Density-matrix conditions for a 10-site piece of the triangular lattice in the extended Hubbard model

The sites, with one orbital each, lie on a triangular grid:

     1   2
   3   4   5   6
 7   8       9
      10

The 15 nearest-neighbour bonds are 1–2, 3–4–5–6, 7–8, 1–3, 1–4, 2–4, 2–5, 3–7, 3–8, 4–8, 5–9, 6–9 and 8–10. The Hamiltonian is H = −t Σ hᵢⱼ + U Σ nᵢ↑nᵢ↓ + V Σ (nᵢ − 1)(nⱼ − 1), where hᵢⱼ = Σσ (c†ᵢσ cⱼσ + h.c.) hops along a bond. Here t = 1, U = 8 and V = 1.5 on the bonds, so energies are in units of t.

We bound E₀, the lowest energy of this finite lattice model with nine electrons and any spin, by minimizing ⟨H⟩ under conditions that every two-electron density matrix obeys. The dual solutions are verified in interval arithmetic.

Bounds are rounded outwards (lower ones down, upper ones up, after a tiny safety margin that can shift even round values). Gaps, gains and their percentages come from the printed numbers.

The one-electron levels are −3.498, −2.174, −1.295, −0.352, 0.320, 0.661, 1, 1.453, 1.795 and 2.089, so nine free electrons leave an open shell, with one in the orbital at 0.320. The best determinant found gives E₀ ≤ −5.498 and a Lanczos vector of spin 1/2 over 52,920 determinants gives E₀ ≤ −7.048, a correlation energy of 1.550.

Averaged over spin rotations and the symmetry (6↔9), the one- and two-electron density matrices have 1883 distinct entries, which fix ⟨H⟩ and are tied by ⟨Σnᵢ⟩ = 9 and ⟨c†c(Σnᵢ − 9)⟩ = 0. Condition D asks for ⟨A†A⟩ ≥ 0 for every combination A of products cc, which gives blocks of 55 singlet and 45 triplet pairs. Alone, it lets all 36 electron pairs take the ground state of two electrons with the one-body terms divided by 8, after the products of charges are expanded. That energy is at least −1.9079 for a singlet and −1.9049 for a triplet, so E₀ ≥ 22.5 + 36×(−1.9079) = −46.1844. This puts 5.12 electrons in one orbital.

Q does the same for c†c†, and G for c†c less a constant, with 100 charge and 100 spin operators. T1 and T2 ask for ⟨A†A + AA†⟩ ≥ 0 with A made of ccc or of c†cc, in which three-electron terms cancel. Here their terms lie on at most two sites or on one of the 25 connected triples. Symmetry splits the blocks further.

conditions | largest block | seconds | E₀ ≥ | gap/correlation energy
DQ | 46 | 3.1 | −21.252 | 916%
DG | 82 | 4.5 | −8.492 | 93%
DQG | 82 | 4.7 | −8.422 | 89%
DQG + T1 | 118 | 6.7 | −7.928 | 57%
DQG + T2 terms within a bond | 90 | 5.1 | −8.382 | 86%
DQG + T2 terms on any two sites | 228 | 8.2 | −8.098 | 68%
DQG + T1 + T2 | 363 | 24 | −7.672 | 40%

The optima found violate the missing conditions by these lowest eigenvalues, for A with a unit vector of coefficients over distinct products of spin orbitals.

optimum | Q (singlet, triplet) | G (charge, spin) | T1 (spin ½, 3/2) | T2 (spin ½, 3/2)
D | −3.3, −3.3 | −15, −18 | −3.3, −2.8 | −15, −15
DQ | imposed | −2.6, −0.74 | −0.50, −0.50 | −2.6, −0.79
DG | −0.060, −0.0056 | imposed | −0.063, −0.035 | −0.096, −0.059
DQG | imposed | imposed | −0.058, −0.042 | −0.089, −0.058
DQG + T1 | imposed | imposed | imposed | −0.040, −0.046

A most violated T2 operator at the DQG optimum has 1%, 69% and 30% of its weight on one, two and three sites. Of the 0.750 that T1 and T2 gain together, T1 alone brings 66% and T2 within bonds 5%. Taking one block out of DQG lowers its unrounded bound by 12.830 for G's charge block, 0.737 for D's singlets, 0.591 for G's spin block, 0.070 for Q's singlets and 0.005 for D's triplets, and by under 0.001 for Q's triplets. Some of the uncertified optimal moments compare with the symmetry-averaged trial state's as follows.

moment | DQ | DQG | all five | trial state
⟨n₁⟩ | 1.000 | 0.915 | 0.914 | 0.929
⟨n₂⟩ | 1.000 | 0.895 | 0.878 | 0.861
⟨n₃⟩ | 1.000 | 0.890 | 0.883 | 0.901
⟨n₄⟩ | 0.998 | 0.869 | 0.828 | 0.750
⟨n₅⟩ | 1.000 | 0.879 | 0.872 | 0.850
⟨n₁↑n₁↓⟩ | 0.000 | 0.030 | 0.041 | 0.046
⟨n₂↑n₂↓⟩ | 0.000 | 0.031 | 0.040 | 0.046
⟨n₃↑n₃↓⟩ | 0.000 | 0.039 | 0.053 | 0.060
⟨n₄↑n₄↓⟩ | 0.000 | 0.039 | 0.055 | 0.057
⟨n₅↑n₅↓⟩ | 0.000 | 0.039 | 0.063 | 0.067
⟨h₁₂⟩ | −0.0002 | 0.604 | 0.567 | 0.294
⟨h₁₃⟩ | 0.001 | 0.721 | 0.739 | 0.835
⟨h₁₄⟩ | 0.001 | 0.554 | 0.569 | 0.628
⟨h₂₄⟩ | 0.0004 | 0.718 | 0.765 | 0.959
⟨h₂₅⟩ | −0.00008 | 0.712 | 0.785 | 0.921
⟨S₁·S₂⟩ | 0.000 | −0.196 | −0.158 | −0.052
⟨S₁·S₃⟩ | 0.000 | −0.241 | −0.246 | −0.368
⟨S₁·S₄⟩ | 0.000 | −0.110 | −0.100 | −0.089
⟨S₂·S₄⟩ | 0.000 | −0.192 | −0.184 | −0.245
natural occupation 4 | 1.000 | 1.328 | 1.296 | 1.401
natural occupation 5 | 1.000 | 0.823 | 0.860 | 0.998
natural occupation 6 | 1.000 | 0.608 | 0.579 | 0.505

As the electron number N varies, the first three rungs give these lower bounds.

N | best determinant | trial spin | E₀ ≤ | DQ | DG | DQG | last gap/correlation energy
5 | −5.937 | 1/2 | −7.184 | −9.862 | −7.619 | −7.566 | 31%
6 | −7.184 | 0 | −8.991 | −13.596 | −9.378 | −9.358 | 20%
7 | −7.324 | 1/2 | −9.374 | −16.721 | −10.085 | −10.051 | 33%
8 | −6.781 | 0 | −8.690 | −19.257 | −9.873 | −9.805 | 58%
9 | −5.498 | 1/2 | −7.048 | −21.252 | −8.492 | −8.422 | 89%
10 | −3.293 | 0 | −4.349 | −22.501 | −5.532 | −5.380 | 98%
11 | 2.800 | 1/2 | 1.726 | −13.330 | −0.811 | 0.165 | 145%